Six neutrons in the 0j15/2 shell with a Gaussian force: bounds on the lowest I = 1 level

Six neutrons occupy one j = 15/2 orbit, a finite basis of 16 states. In MeV,
H = −2 n₀ − 1.45 n₂ − 0.9 n₄ − 0.62 n₆ − 0.49 n₈ − 0.44 n₁₀ − 0.44 n₁₂ − 0.5 n₁₄,
where n_J counts the pairs of angular momentum J = 0, 2, …, 14. The pair energies come, scaled and rounded, from an attraction ∝ exp(−r²/μ²) that is the same in all partial waves, with μ = 1 in units of the oscillator length. Bound E, the lowest of the two levels with total spin I = 1.

Bounds are rounded outwards (lower ones down, upper ones up), and the certificate's collected terms down. Gaps and percentages come from the printed numbers.

⟨H⟩ depends only on the mean n_J ≥ 0, so minimizing it under any conditions that every state obeys bounds E from below. There are 6·5/2 = 15 pairs, so E ≥ 15·(−2) = −30. Written as a sum over pairs, I² fixes X = 6 n₂ + 20 n₄ + 42 n₆ + 72 n₈ + 110 n₁₀ + 156 n₁₂ + 210 n₁₄ at I(I + 1) + 6·4·j(j + 1) = 2 + 1530 = 1532. These sum rules give −19.06, at n₀ ≈ 7.70 and n₁₄ ≈ 7.30.

The square of the rank-k multipole operator (k = 2, …, 15) can't be negative. Recoupled into pairs, it is G_k = 6 + 2 Σ R_k(J) n_J ≥ 0, with R_k(J) = −16{15/2 15/2 J; 15/2 15/2 k} (a 6j symbol). With v particles unpaired (the seniority), the quasi-spin Casimir gives n₀ = (6 − v)(12 − v)/32. Only v = 6 occurs here, so n₀ = 0.

Of these 15 inequalities the minimum violates eight. Each step imposes the violated one that raises the bound most. Only the closest runners-up are named, and bounds come from the unrounded minima.
1. G₁₅ ≈ 6 − 2 n₀ − 1.3725 n₂ − 0.5635 n₄ − 0.1342 n₆ − 0.0175 n₈ − 0.0011 n₁₀ − 3×10⁻⁵ n₁₂ − 2×10⁻⁷ n₁₄ is −9.4 there. Imposing G₁₅ ≥ 0 gives E ≥ −12.13, at n₀ ≈ 2.57, n₆ ≈ 6.42 and n₁₄ ≈ 6.01. In its place, G₃ (which was −14) would give −13.49, n₀ ≤ 0 would give −15.04 and G₅ (which was −16) would give −15.38.
2. Imposing n₀ ≤ 0 gives E ≥ −11.79, at n₂ ≈ 3.892, n₆ ≈ 4.905 and n₁₄ ≈ 6.203. In its place, G₇ (which was −5.2) would give −12.01, G₁₃ (which was −4.0) would give −12.03 and G₅ (which was −0.66) would give −12.09.
3. G₃ = 6 − (881790 n₀ + 642694 n₂ + 194470 n₄ − 236642 n₆ − 400722 n₈ − 164970 n₁₀ + 294294 n₁₂ + 248430 n₁₄)/440895 is −0.536 there. Imposing G₃ ≥ 0 gives E ≥ −11.73, at n₂ ≈ 4.00, n₆ ≈ 3.67, n₈ ≈ 1.35 and n₁₄ ≈ 5.98. In its place, G₁₀ (which was −0.65) would give −11.79.
4. G₅ = 6 − (25194 n₀ + 9386 n₂ − 8758 n₄ − 7462 n₆ + 6738 n₈ + 4914 n₁₀ − 9438 n₁₂ + 11154 n₁₄)/12597 is −0.82 there. Imposing G₅ ≥ 0 gives E ≥ −11.67, at n₂ ≈ 3.83, n₆ ≈ 4.40, n₈ ≈ 0.709 and n₁₄ ≈ 6.06.
Now all 15 hold, and G₁₅ is no longer tight. For a certificate, subtract the conditions with rounded multipliers, collect terms, and give all 15 pairs the lowest coefficient:
H ≥ H − 0.27 (−n₀) − 0.305 G₃ − 0.0751 G₅ − 0.00337 (X − 1532)
≥ 2.8822 − 0.9698 n₀ − 0.9697 n₂ − 0.8851 n₄ − 0.9698 n₆ − 0.9697 n₈ − 0.8956 n₁₀ − 0.8185 n₁₂ − 0.9694 n₁₄
≥ 2.8822 − 15·0.9698 ≥ −11.67.
Leaving out one group at a time, the linear program falls to −14.51 without the odd-rank G_k and to −11.97 without seniority, and can spare the even-rank G_k.

Trial states in this sector bound E from above. The best I = 1 vector in 332 determinants (0.1 s), with n_J ≈ 0, 0.75, 2.18, 2.04, 1.82, 2.98, 2.97, 2.27, gives E ≤ −8.94. (A state of greatest G₂ does as well, to two decimals.) The best vector's excess of 2.73 MeV over −11.67 comes from the certificate's terms (multiplier times value in the unrounded state), led by 0.305·4.56 for G₃ (51%), 0.0751·6.24 for G₅ (17%), 0.1513·2.97 for n₁₂ (16%), 0.0742·2.98 for n₁₀ (8%) and 0.0847·2.18 for n₄ (7%). The other 1% is rounding.

For O of the form a†a†a† (T1) or a†a†a (T2), the three-body terms of O†O + OO† ≥ 0 cancel, which leaves 40 matrix conditions on the n_J, of size ≤ 8. Step 4 violates 27, above all T2 at rank 9/2. That one implies −56 n₀ − 5 n₂ + 64 n₄ + 42 n₆ − 2 n₈ + 17 n₁₀ + 107 n₁₂ − 69 n₁₄ ≥ 0, where step 4 has −254, and this cut alone gives −11.30. With all 40, a minimum (uncertified) has n_J ≈ 0, 2.84, 1.23, 2.40, 1.72, 0.87, 1.45, 4.50.
conditions | E ≥ | gap | time
sum rules | −19.06 | 649% | <1 ms
linear program | −11.67 | 175% | 2 ms
+ T1 | −11.50 | 164% | 30 ms
+ T2 | −10.83 | 121% | 90 ms
Gaps to the upper bound are shares of the 1.56 MeV spread of the pair energies. So −10.83 ≤ E ≤ −8.94 MeV, with the lower bound from the T2 row, whose own certificate isn't printed.

Nearby spins have these numbers of levels, two lower bounds and upper bound.
I | levels | linear program | + T1, T2 | E ≤
0 | 6 | −11.98 | −11.66 | −11.64
1 | 2 | −11.67 | −10.83 | −8.94
2 | 11 | −11.88 | −11.29 | −11.15
3 | 9 | −11.77 | −10.99 | −10.10
4 | 17 | −11.83 | −11.24 | −10.77
5 | 13 | −11.71 | −10.93 | −10.04
6 | 22 | −11.75 | −11.17 | −10.49
7 | 17 | −11.61 | −10.85 | −9.93
The ground state lies at or below −11.64. Run on all 30 possible spins, listed or not, the linear program leaves I ≤ 6 for it, the least bound among the rest being −11.63 at I = 8. Adding T1 and T2 proves that I = 0, the least bound among the rest being −11.49 at I = 10, where only the linear program was run.